Size consistency of a 2-RDM bound: 5 electrons in 4 orbitals of Cl···H···SCH₃ with H1 1.51 Å from Cl and 1.56 Å from S, far from one C–C σ bond and one C–O π bond of methyl vinyl ketone with its C3–C4 bond stretched to 1.70 Å

A. The reacting complex Cl···H···SCH₃, with H1 1.51 Å from Cl and 1.56 Å from S, in a straight line. We keep 5 electrons in 4 localized ROHF/6-31G* orbitals of the doublet, and freeze the other 38. Filled in the mean field: 1 = σ(H1–Cl), 2 = p(Cl). Half filled: 3 = p(S). Empty: 4 = σ*(Cl–H1–S).

B. Methyl vinyl ketone (C₄H₆O, SMILES C=CC(C)=O, with its heavy atoms numbered from the left), with its C3–C4 bond stretched from 1.51 to 1.70 Å. Bond lengths in Å: C3–O 1.21. We keep 4 electrons in 4 localized RHF/6-31G orbitals, and freeze the other 34. Filled in the mean field: 5 = π(C3–O), 6 = σ(C3–C4). Empty: 7 = σ*(C3–C4), 8 = π*(C3–O).

H = Σ h_pq E_pq + ½ Σ (pq|rs)(E_pq E_rs − δ_qr E_ps), where E_pq = a_p†a_q + b_p†b_q, and a and b annihilate up and down electrons. Our bounds are for this finite model, defined by these rounded integrals, with h_pq = h_qp, (pq|rs) = (qp|rs) = (rs|pq) and all others zero. All energies are in millihartree.
h11 = −2281, h22 = −1921, h33 = −1260, h44 = −1404, h55 = −1748, h66 = −1954, h77 = −1257, h88 = −1441, h14 = −129, h23 = 29, h58 = −52, h67 = −175
(11|11) = 588, (11|22) = 441, (11|33) = 215, (11|44) = 478, (22|22) = 510, (22|33) = 166, (22|44) = 335, (33|33) = 473, (33|44) = 299, (44|44) = 543, (55|55) = 579, (55|66) = 334, (55|77) = 347, (55|88) = 512, (66|66) = 633, (66|77) = 587, (66|88) = 421, (77|77) = 588, (77|88) = 428, (88|88) = 552
(12|12) = 35, (13|13) = 1, (14|14) = 108, (23|23) = 2, (24|24) = 12, (34|34) = 9, (56|56) = 10, (57|57) = 9, (58|58) = 154, (67|67) = 155, (68|68) = 28, (78|78) = 24
(11|14) = 30, (11|23) = −12, (22|14) = 84, (22|23) = −22, (33|14) = −53, (33|23) = 16, (44|14) = −80, (44|23) = −1, (55|58) = −102, (55|67) = 80, (66|58) = 85, (66|67) = 24, (77|58) = 74, (77|67) = 14, (88|58) = 10, (88|67) = 115
(12|13) = −1, (12|24) = 17, (12|34) = −1, (13|24) = −1, (13|34) = −2, (14|23) = −10, (56|57) = 8, (56|68) = 17, (56|78) = 15, (57|68) = 13, (57|78) = 12, (58|67) = 34, (68|78) = 24

A and B are so far apart that they don't interact, but we treat them as one system, with one electron removed, so N = 8. Does the error of a lower bound add over the two, and how cheaply can we bound the energy E of the lowest singlet to within 0.3, using no density matrix that covers a whole molecule? The variational 2-RDM (two-electron reduced density matrix) lower bound, or bootstrap, is a semidefinite program. Its unknowns are the one- and two-body moments (expectation values), and it minimizes ⟨H⟩ under conditions that the true state meets. The moments that it finds, the minimizer, need not be those of any state. They can be taken real, and averaged over spin rotations, the changes of orbitals' signs that leave H unchanged and a common phase of A's orbitals. We start with the sum rules ⟨N⟩ = 8, ⟨E_pq N⟩ = 8⟨E_pq⟩ and ⟨S²⟩ = 0, and with ⟨O†O⟩ ≥ 0 for every O that removes two electrons (the P condition), adds two (Q) or moves one (G). At each step we try further conditions, going on to larger ones, up to a limit, if none gains much. We shortlist them by their results, and from that list keep the cheapest that meets the target, or else the cheapest that gains at least nine tenths as much as the best.

For orbital 1, say, n1 = E11, m1 = 2 − n1, q1 = n1 − 1, S1 is its spin, and z1, s1 and d1 project on zero, single and double occupation. A configuration lists the number of electrons in each orbital. The upper bound comes from a trial state, here the lowest singlet eigenvector, at −10657.761. Its main configurations, with their weights rounded down, are 21102200 89.7%, 22002200 4.0%, 21100202 2.7%, 11112200 1.1%, 21102020 1.0%, 21101201 0.24%. Numbers are computed in floating point unless they are called proved. Proved bounds are rounded outwards. Unproved energies and gains can be off by 1 in their last digit, as we round them so that they add up. Working uses the printed numbers, an expectation value given without working uses the unrounded moments, and a 0 may be a small number rounded.

The best way to share the electrons is A with 4 electrons and spin 0, at −5734.940, and B with 4 electrons and spin 0, at −4922.821. On each alone, P, Q and G leave gaps of 1.060 and 1.981, which add up to 3.041. H has no terms that link A and B, so equally good minimizers can differ in the moments that do, and a difference or violation there may cost no energy.

Step 1. P, Q and G give −10668.487, which leaves a gap of 10.726. We show a few of the moments, rounded, in units of 10⁻⁴. We mostly pick ones that differ a lot from the trial state's, or that a test below depends on.
moment | meaning | trial state | minimizer
q2 | excess electrons in p(Cl) of A | 403 | 1684
m5n7 | holes in π(C3–O) of B times electrons in σ*(C3–C4) of B | 40 | 397
m6n8 | holes in σ(C3–C4) of B times electrons in π*(C3–O) of B | 50 | 504
S3·S5 | spin correlation of p(S) of A and π(C3–O) of B | 0 | −592
S3·S6 | spin correlation of p(S) of A and σ(C3–C4) of B | 0 | −323
E85 | an electron from π(C3–O) of B to π*(C3–O) of B | 594 | 430
E41² | a pair from σ(H1–Cl) of A to σ*(Cl–H1–S) of A | −945 | −1406
Against the trial state, the minimizer changes the terms of H that move no electrons by +5.26. Among the others, it saves most on moving an electron from π(C3–O) of B to π*(C3–O) of B (−6.68), then a pair from σ(H1–Cl) of A to σ*(Cl–H1–S) of A (−4.98), then two electrons from π(C3–O) of B and σ(C3–C4) of B to σ*(C3–C4) of B and π*(C3–O) of B (−3.28).

From the trial state to the minimizer, A's mean number of electrons goes 4.0000 → 4.1313, its variance 0.0000 → 0.0189 and its squared spin 0.0000 → 0.1048. A's energy changes by −59.308, and B's by +48.582.

At each step we separately build a bound on each molecule's own energy, and may reserve a numbered test for one of them, even if other kinds of test promise more. To find the other numbered tests, we scan thousands of simple inequalities at the minimizer, and pick a few that it breaks, favouring short ones with a large estimated gain.

(1) An odd number of electrons in p(Cl) of A, p(S) of A, σ(C3–C4) of B and σ*(C3–C4) of B leaves a net spin. With Y = q2 + q3 + m6 − n7 − 1 and T = S2 + S3 + S6 + S7, Y + 2Tz is odd, so its square is at least 1, and averaging over rotations gives 3Y² + 4T² ≥ 3.
⟨Y²⟩ = ⟨3 − 2 q2 − 2 q3 − m6 + 3 n7 − s2 − s3 + 2 z6 + 2 d7 + 2 q2q3 + 2 q2m6 − 2 q2n7 + 2 q3m6 − 2 q3n7 − 2 m6n7⟩ = 30000 − 2(1684) − 2(−440) − 621 + 3(314) − 8243 − 9465 + 2(163) + 2(140) + 2(−815) + 2(−123) − 2(298) + 2(49) − 2(−102) − 2(619) = 7323
⟨T²⟩ = ⟨¾ s2 + ¾ s3 + ¾ s6 + ¾ s7 + 2 S2·S3 + 2 S2·S6 + 2 S2·S7 + 2 S3·S6 + 2 S3·S7 + 2 S6·S7⟩ = ¾(8243) + ¾(9465) + ¾(295) + ¾(34) + 2(−5956) + 2(30) + 2(−6) + 2(−323) + 2(−42) + 2(−7) ≈ 920
⟨3Y² + 4T² − 3⟩ = 3(7323) + 4(920) − 30000 = −4351, which is impossible. The trial state gives 172.

(2) X = m5 + m6 − n7 − n8, or 4 less the electrons in molecule B, takes integer values, so X² ≥ X.
⟨X⟩ = ⟨m5 + m6 − n7 − n8⟩ = 1744 + 621 − 314 − 738 = 1313
⟨X²⟩ = ⟨m5 + m6 + n7 + n8 + 2 z5 + 2 z6 + 2 d7 + 2 d8 + 2 m5m6 − 2 m5n7 − 2 m5n8 − 2 m6n7 − 2 m6n8 + 2 n7n8⟩ = 1744 + 621 + 314 + 738 + 2(340) + 2(163) + 2(140) + 2(329) + 2(180) − 2(397) − 2(1441) − 2(619) − 2(504) + 2(279) = 357
⟨½X(X − 1)⟩ = ½(357) − ½(1313) = −478, which is impossible. The trial state gives 0.

(3) Let F be the part of H on molecule B.
Diagonalizing it for each number of electrons and spin that can occur there, and rounding down to eighths, shows that F is at least: (0, 0) 0, (1, ½) −1995.5, (2, 0) −3378.5, (2, 1) −3394.25, (3, ½) −4418.375, (3, 3/2) −4068.25, (4, 0) −4922.875, (4, 1) −4656.25, (4, 2) −4151, (5, ½) −4673.125, (5, 3/2) −4135, (6, 0) −3934.875, (6, 1) −3817.125, (7, ½) −2623.25, (8, 0) −692.
With X = n5 + n6 + n7 + n8 − 4, it follows that F ≥ L = −4922.875 − 504 X. This is a subsystem constraint.
As plain numbers, the minimizer has ⟨F⟩ = −4874.24 and ⟨X⟩ = −0.1313, so ⟨F − L⟩ = −4874.24 + 4922.875 + 504(−0.1313) ≈ −17.54, which is impossible. The trial state gives 0.05.

Erdahl's T1 condition is ⟨O†O + OO†⟩ ≥ 0 for any sum O of products of three annihilators. The three-body terms cancel. T2 is like T1, but for products of a creator followed by two annihilators. Braces limit O to some orbitals. Three sets in braces give the orbitals for each of O's three factors. Doublet or quartet limits O to that spin. We can ask that a few orbitals have a positive reduced density matrix, with only the electron numbers and spins that the other orbitals can complete. Its higher moments are new unknowns, shared with any other condition on those orbitals.
A condition's cost is its number of Lagrange multipliers: one for an equation or inequality, and r(r + 1)/2 for each spin block with r rows, which makes 6304 for P, Q and G. Its least eigenvalue is that of its matrix at the current minimizer, in the moments' units, with a row for each distinct product of operators. Its gain is the rise in the bound when we add it and solve again. A density matrix has a row for each allowed state. Higher moments are chosen to make the least eigenvalue as large as possible, even where kept conditions share them.
We usually include T1 or T2 on one whole molecule, drawn at random. To search for good orbitals for another condition, we estimate the gains of many choices, solve with up to three of the most promising, and list the best. Other candidates may just take the orbitals of a numbered test. In all we solve with 14 conditions, and list 10.
condition | cost | least eigenvalue | gain
(1) alone | 1 | – | 2.409
(2) alone | 1 | – | 7.151
(3) alone | 1 | – | 9.283
quartet T2 on {1,4,5,6}†{1,3,4}{2,3,4} | 300 | −116 | 1.772
density matrices of {1,2,3}, {1,4,5} and {2,3,4} | 315 | −17 | 5.579
T2 on {2,3,6} | 423 | −116 | 0.889
T1 on {3,5,6,7,8} | 875 | −168 | 6.390
density matrix of {2,3,6,7} | 945 | −4.3 | 3.498
T1 on {2,6}{3,4,5}{1,2,3,8} | 1136 | −272 | 5.404
T2 on {5,6,7,8} | 2380 | −125 | 3.456
We keep (3) alone, and the gap falls to 1.443.

Step 2.
moment | meaning | trial state | minimizer
d4 | σ*(Cl–H1–S) of A doubly occupied | 23 | 40
z1 | σ(H1–Cl) of A empty | 23 | 40
S3·S5 | spin correlation of p(S) of A and π(C3–O) of B | 0 | −73
S3·S8 | spin correlation of p(S) of A and π*(C3–O) of B | 0 | −69
E76² | a pair from σ(C3–C4) of B to σ*(C3–C4) of B | −2143 | −2365

A's mean number of electrons goes 4.0000 → 4.0024, its variance 0.0000 → 0.0001 and its squared spin 0.0000 → 0.0384. A's energy changes by −2.589, and B's by +1.146.

(4) An odd number of electrons in p(Cl) of A leaves a net spin. With Y = q2 and T = 2 S1 + S2 + 2 S4, Y + 2Tz is odd, so 3Y² + 4T² ≥ 3.
⟨Y²⟩ = ⟨1 − s2⟩ = 10000 − 9494 = 506
⟨T²⟩ = ⟨3 s1 + ¾ s2 + 3 s4 + 4 S1·S2 + 8 S1·S4 + 4 S2·S4⟩ = 3(109) + ¾(9494) + 3(107) + 4(−50) + 8(−79) + 4(29) = 7052.5
⟨3Y² + 4T² − 3⟩ = 3(506) + 4(7052.5) − 30000 = −272, which is impossible. The trial state gives 139. Mixing in 272/411 ≈ 66% of the trial state would repair it, so alone it can close at most that much of the gap.

(5) W = 2 S1·S4 + S1·S2 vanishes unless σ(H1–Cl) of A has an unpaired electron. If only orbital 4 has one too, W ≥ −3/2, and if only 2 has, W ≥ −¾. If both have, W is ¾ in the quartet and −¾ ± ½√3 in the doublets. So, rounding down, W ≥ −(13/8) s1.
⟨(13/8) s1 + 2 S1·S4 + S1·S2⟩ = (13/8)(109) + 2(−79) + (−50) ≈ −31, which is impossible. The trial state gives 1.1.

Three-positivity is ⟨O†O⟩ ≥ 0 for every O with terms of degree one and three, with the three-body moments as new unknowns.
We solve with 13 conditions, and list 11.
condition | cost | least eigenvalue | gain
(2) alone | 1 | – | 0.037
(5) alone | 1 | – | 0.150
(4) alone | 1 | – | 0.152
T2 on {6,8} | 39 | −35 | 0.000
(4) for every choice of orbitals | 168 | – | 0.157
quartet T2 on {1,3,4}†{1,3,4}{2,3,4} | 171 | −13 | 0.361
T1 on {1,3}{1,2,4}{2,3,4} | 181 | −48 | 0.489
(5) for every choice of orbitals | 336 | – | 0.308
density matrices of {1,2,3}, {1,2,4}, {1,3,4} and {2,3,4} | 420 | −3.1 | 1.173
three-positivity on {1,2,4} | 1094 | −18 | 0.983
T2 on {1,2,3,4} | 2380 | −43 | 1.135
The last addition has cut the gain of (2) from 7.151 to 0.037. We keep the density matrices of {1,2,3}, {1,2,4}, {1,3,4} and {2,3,4}, and the gap falls to 0.270.

In place of our additions, the density matrices of {1,2,3,4} and {5,6,7,8} would treat each molecule exactly, cost 1890 and leave 0.000. Since H conserves A's number of electrons, we could also fix it with further sum rules, and take the least of the bounds for all possible numbers. For those nearest the trial state's, P, Q and G alone then give −9732.302 for 3, −10660.942 for 4 and −10540.118 for 5.

T2′ extends T2 by letting each of its two squares add its own single annihilators, on any of the same orbitals, to O.
Our two additions cost 421, and meet the target. Leaving out each addition in turn would lose 2.293 and 1.173. For comparison, P, Q and G would leave 1.634 with all of T1 at a cost of 15792, or 1.428 with all of T2′ at a cost of 164856.

For the conditions that we kept, the Lagrange multipliers write H as a constant plus terms with nonnegative expectation values (a sum-of-squares certificate, too long to print). Rounding them and the trial state, checking in exact arithmetic and rounding the result outwards proves −10658.032 ≤ E ≤ −10657.760.
Evaluating the certificate in the trial state shows where the remaining gap is, rounded so as to add up: 0.003 in P, 0.004 in Q, 0.115 in G, 0.054 in (3) and 0.094 in the density matrices of {1,2,3}, {1,2,4}, {1,3,4} and {2,3,4}.